The three lowest ¹S levels of C⁴⁺, with all forces screened at κ = 0.06

Two electrons move in continuous space around a fixed nucleus of charge 6. In atomic units,
H = p₁²/2 + p₂²/2 − 6exp(−0.06r₁)/r₁ − 6exp(−0.06r₂)/r₂ + exp(−0.06r₁₂)/r₁₂.
The ¹S sector has L = 0, even parity and symmetry in the positions of 1 and 2. Its continuum starts at E∞, the screened 1s energy of C⁵⁺. Enclose its lowest levels E₁ ≤ E₂ ≤ E₃, relative to the binding energies Bₖ = E∞ − Eₖ, taking the bound on E₄ from a homotopy.

Bounds and the final ranges are rounded outwards (lower ends down, upper ends up), but Ritz values along the path to the nearest. Gaps, shortfalls and margins come from the printed numbers, unless stated otherwise.

The start. Dropping exp(−0.06r₁₂)/r₁₂ leaves H(0), two electrons in −6exp(−0.06r)/r. Counting nodes in interval arithmetic gives −17.642682243 ≤ E∞ ≤ −17.642682242. Every other orbital lies above −4.2, and twice that exceeds E∞, so below E∞ one electron stays in 1s. Screening raises a level by between 0 and 0.36:
orbital | Coulomb | screened ≥ | Coulomb + 0.36
1s | −18.000 | −17.643 | −17.640
2s | −4.500 | −4.151 | −4.140
3s | −2.000 | −1.664 | −1.640
4s | −1.125 | −0.805 | −0.765
5s | −0.720 | −0.420 | −0.360
6s | −0.500 | −0.223 | −0.140
Adding E∞, the lowest ¹S levels of H(0) are at least −35.286 (1s²), −21.794 (1s2s), −19.307 (1s3s), −18.448 (1s4s), −18.063 (1s5s) and −17.866 (1s6s).

The homotopy. H(t) = H(0) + t exp(−0.06r₁₂)/r₁₂ increases with t, so a lower bound on a level holds for all later t. Each step picks a t at which level j is still under the known bound ρ on level j + 1, and bounds level j by Temple's inequality, Eⱼ ≥ ⟨H⟩ − σ²/(ρ − ⟨H⟩), for a function of 93 terms with variance σ². It starts from H(0)'s level 6, and rounds each bound down:
t | known | ⟨H(t)⟩ | σ² | new
1 | E₆ ≥ −17.866 | −17.9069 | 1.14e-4 | E₅ ≥ −17.91
1 | E₅ ≥ −17.91 | −18.1670 | 0.00222 | E₄ ≥ −18.176
So the index falls from 6 to 4, and that level's Ritz value at t = 1 is −18.175.

The lowest Ritz values along the path, in the homotopy's space of 93 terms:
t | E₁ | E₂ | E₃ | E₄ | E₅
0 | −35.285 | −21.793 | −19.306 | −18.448 | −18.062
0.25 | −34.373 | −21.468 | −19.166 | −18.374 | −18.020
0.5 | −33.479 | −21.156 | −19.032 | −18.304 | −17.980
0.75 | −32.606 | −20.858 | −18.904 | −18.238 | −17.942
1 | −31.751 | −20.575 | −18.783 | −18.175 | −17.907

Temple and Lehmann. Take the bound on E₄ as ρ = −18.176. No level lies between E₃ and ρ, so (H − E₃)(H + 18.176) ≥ 0. Any ψ with ⟨H⟩ < −18.176 and variance σ² then gives E₃ ≥ ⟨H⟩ − σ²/(−18.176 − ⟨H⟩). Temple's bound uses the third Rayleigh–Ritz function, and Lehmann's the function that maximizes the right-hand side, among
ψ = P(Ω) exp(−6r₁ − 2.2r₂) + P(Ω − 2) exp(−9r₁ − 9r₂) + (1 ↔ 2),
where each P(n) is any polynomial of degree n in r₁, r₂, r₁₂ (absent for n < 0). The table gives the Ritz upper bound, that function's variance, the two lower bounds, and the gap from Lehmann to Ritz.
Ω | terms | Ritz | σ² | Temple | Lehmann | gap/B₃ | seconds
1 | 4 | −1.8 | 595 | – | – | – | 0.03
2 | 11 | −18.533 | 8.00 | −41 | −20.7 | 1.9 | 0.07
3 | 23 | −18.767 | 0.576 | −19.75 | −18.857 | 0.079 | 0.2
4 | 42 | −18.7820 | 0.0775 | −18.91 | −18.7899 | 0.0069 | 0.3
5 | 69 | −18.78293 | 0.00321 | −18.7883 | −18.78364 | 6.2e-4 | 0.8
6 | 106 | −18.78297 | 3.36e-4 | −18.78353 | −18.78308 | 9.6e-5 | 2
7 | 154 | −18.782975 | 3.67e-5 | −18.783036 | −18.783000 | 2.2e-5 | 4
Up to Ω = 1 the Ritz value exceeds −18.176, so no lower bound is given. At Ω = 3, by the unrounded values, Lehmann gives up about 0.0090 in ⟨H⟩ to cut σ² from 0.576 to 0.0572. Interval arithmetic certifies −18.783000 ≤ E₃ ≤ −18.782975, and the upper bound gives the scale B₃ ≈ 1.140.

A certificate of 10 terms:
ψ = (1 − 3.2r₂ + r₂² − 0.15r₂r₁₂ + 0.091r₂²r₁₂ + 0.44r₂⁴) exp(−6r₁ − 2.2r₂) + (0.42r₁₂ − 2.9r₁r₂ + 4.9r₂r₁₂ − 1.3r₁₂²) exp(−9r₁ − 9r₂) + (1 ↔ 2)
has ⟨H⟩ ≈ −18.7774 and σ² ≈ 0.0385. Subtracting 0.0385/0.6014 gives E₃ ≥ −18.842, which is 0.052 B₃ short of the upper bound. Refitting without each term in turn, with unrounded coefficients, multiplies the shortfall by 13, 11, 2.9, 1.4, 1.2, 32, 1.9, 2.1, 2.1, 1.7.

What mattered for E₃. With the space at Ω = 6 restricted in one way at a time, the unrounded bounds lie this far from the unrounded Ritz value at Ω = 7, in units of B₃:
restriction | terms | Ritz above | Lehmann below
full space | 106 | 1.2e-6 | 8.9e-5
without exp(−9r₁ − 9r₂) | 84 | 2.8e-5 | 0.0059
no r₁₂ in P | 37 | 0.0013 | 0.054
even powers of r₁₂ in P | 64 | 1.6e-4 | 0.047
P linear in r₁₂ | 64 | 3.2e-5 | 0.012
P quadratic in r₁₂ | 83 | 2.3e-6 | 8.7e-4

Level 2. The lower bound on E₃, rounded down, now serves as ρ = −18.79, with
ψ = P(Ω) exp(−6r₁ − 4.2r₂) + P(Ω − 2) exp(−9r₁ − 9r₂) + (1 ↔ 2).
Ω | terms | Ritz | σ² | Temple | Lehmann | gap/B₂ | seconds
1 | 4 | −18.85468 | 45.97 | −730 | −32 | 4.5 | 0.04
2 | 11 | −20.42508 | 9.43 | −26.2 | −21.06 | 0.22 | 0.1
3 | 23 | −20.55912 | 1.21 | −21.25 | −20.604 | 0.015 | 0.3
4 | 42 | −20.57382 | 0.1184 | −20.641 | −20.5772 | 0.0012 | 0.6
5 | 69 | −20.57480 | 0.00939 | −20.5801 | −20.57515 | 1.2e-4 | 2
6 | 106 | −20.574862 | 6.02e-4 | −20.57520 | −20.574915 | 1.8e-5 | 3
7 | 154 | −20.5748648 | 6.82e-5 | −20.574904 | −20.574879 | 4.8e-6 | 6
At Ω = 2, by the unrounded values, Lehmann gives up about 0.097 in ⟨H⟩ to cut σ² from 9.43 to 1.11. So −20.574879 ≤ E₂ ≤ −20.5748648, and the upper bound gives the scale B₂ ≈ 2.932.

A certificate of 9 terms:
ψ = (r₂ + 0.16r₁₂ − 3.2r₂² − 0.15r₁r₂ − 0.44r₂r₁₂ + 1.5r₂³ − 2.2r₂⁴) exp(−6r₁ − 4.2r₂) + (0.38 + 1.5r₂) exp(−9r₁ − 9r₂) + (1 ↔ 2)
has ⟨H⟩ ≈ −20.5619 and σ² ≈ 0.188. Subtracting 0.188/1.7719 gives E₂ ≥ −20.669, which is 0.032 B₂ short of the upper bound. Refitted without each term in turn, the shortfall grows by factors of 13, 6.2, 8.6, 1.7, 3.5, 1.4, 3.1, 30, 6.5.

Where the slack in E₂ is. By quadrature, each range of the larger distance holds these shares of the Ritz function's probability and variance:
max(r₁, r₂) | probability at Ω = 6 | σ² at Ω = 2 | σ² at Ω = 6
below 0.08 | 0.1% | 15.0% | 38.8%
0.08 to 0.3 | 5.3% | 51.6% | 26.0%
0.3 to 1 | 32.7% | 23.2% | 11.8%
1 to 3 | 61.8% | 10.2% | 21.1%
above 3 | 0.1% | < 0.1% | 2.3%

Level 1. The lower bound on E₂, rounded down, now serves as ρ = −20.6, with
ψ = P(Ω) exp(−6r₁ − 6r₂) + P(Ω − 2) exp(−13r₁ − 13r₂) + (1 ↔ 2).
Ω | terms | Ritz | σ² | Temple | Lehmann | gap/B₁ | seconds
0 | 1 | −31.59 | 9.94 | −32.50 | −32.50 | 0.064 | 0.03
1 | 3 | −31.739 | 1.682 | −31.90 | −31.815 | 0.0054 | 0.04
2 | 8 | −31.7506 | 0.218 | −31.771 | −31.762 | 8.1e-4 | 0.1
3 | 16 | −31.7511 | 0.0514 | −31.7558 | −31.7540 | 2.1e-4 | 0.3
5 | 47 | −31.751261 | 0.00162 | −31.75141 | −31.751353 | 6.5e-6 | 1
7 | 104 | −31.75126389 | 5.94e-5 | −31.7512693 | −31.7512669 | 2.1e-7 | 3
So −31.7512669 ≤ E₁ ≤ −31.75126389, and the upper bound gives the scale B₁ ≈ 14.11.

A certificate of 8 terms:
ψ = (1 + 0.35r₂ + 0.38r₁₂ − 0.49r₁r₂ + 0.59r₂r₁₂ − 0.38r₁₂²) exp(−6r₁ − 6r₂) + (−0.49r₂ − 34r₁r₂²) exp(−13r₁ − 13r₂) + (1 ↔ 2)
has ⟨H⟩ ≈ −31.7434 and σ² ≈ 0.235. Subtracting 0.235/11.1434 gives E₁ ≥ −31.765, which is 9.7e-4 B₁ short of the upper bound. Refitted without each term in turn, the shortfall grows by factors of 390, 2.5, 12, 2.0, 1.7, 3.7, 1.2, 2.0.

Uncertified moments of three trial functions for E₁, where a cusp is the mean logarithmic slope of ψ at contact:
function | Ritz, Ω = 2 | Lehmann, Ω = 2 | Ritz, Ω = 7
⟨r₁⟩ = ⟨r₂⟩ | 0.2669 | 0.2676 | 0.2668
⟨r₁₂⟩ | 0.3954 | 0.3960 | 0.3954
⟨1/r₁₂⟩ | 3.439 | 3.432 | 3.439
cusp in r₁ (Kato's value: −6) | −5.989 | −6.005 | −6.000
cusp in r₁₂ (Kato's value: 0.5) | 0.391 | 0.450 | 0.498

What the starting level buys:
start at t = 0 | steps in t | E₄ ≥ | margin over E₃'s upper bound, in B₃
E₄ ≥ −18.448 | none | −18.448 | 0.29
E₅ ≥ −18.063 | 1 | −18.177 | 0.53
E₆ ≥ −17.866 | 1, 1 | −18.176 | 0.53

What follows. One unit of energy is about 27.211 eV, and the approximate values come from the lower ends. The last 2 columns show how far each lower bound falls short of the best upper one, divided by that level's scale.
k | Bₖ | ≈ Bₖ in eV | H(0) | Lehmann
1 | 14.10858164 to 14.10858466 | 384 | 0.25 | 2.1e-7
2 | 2.9321825 to 2.9321968 | 79.8 | 0.42 | 4.8e-6
3 | 1.140292 to 1.140318 | 31.0 | 0.46 | 2.2e-5
The fourth ¹S level is bound by at most 0.54.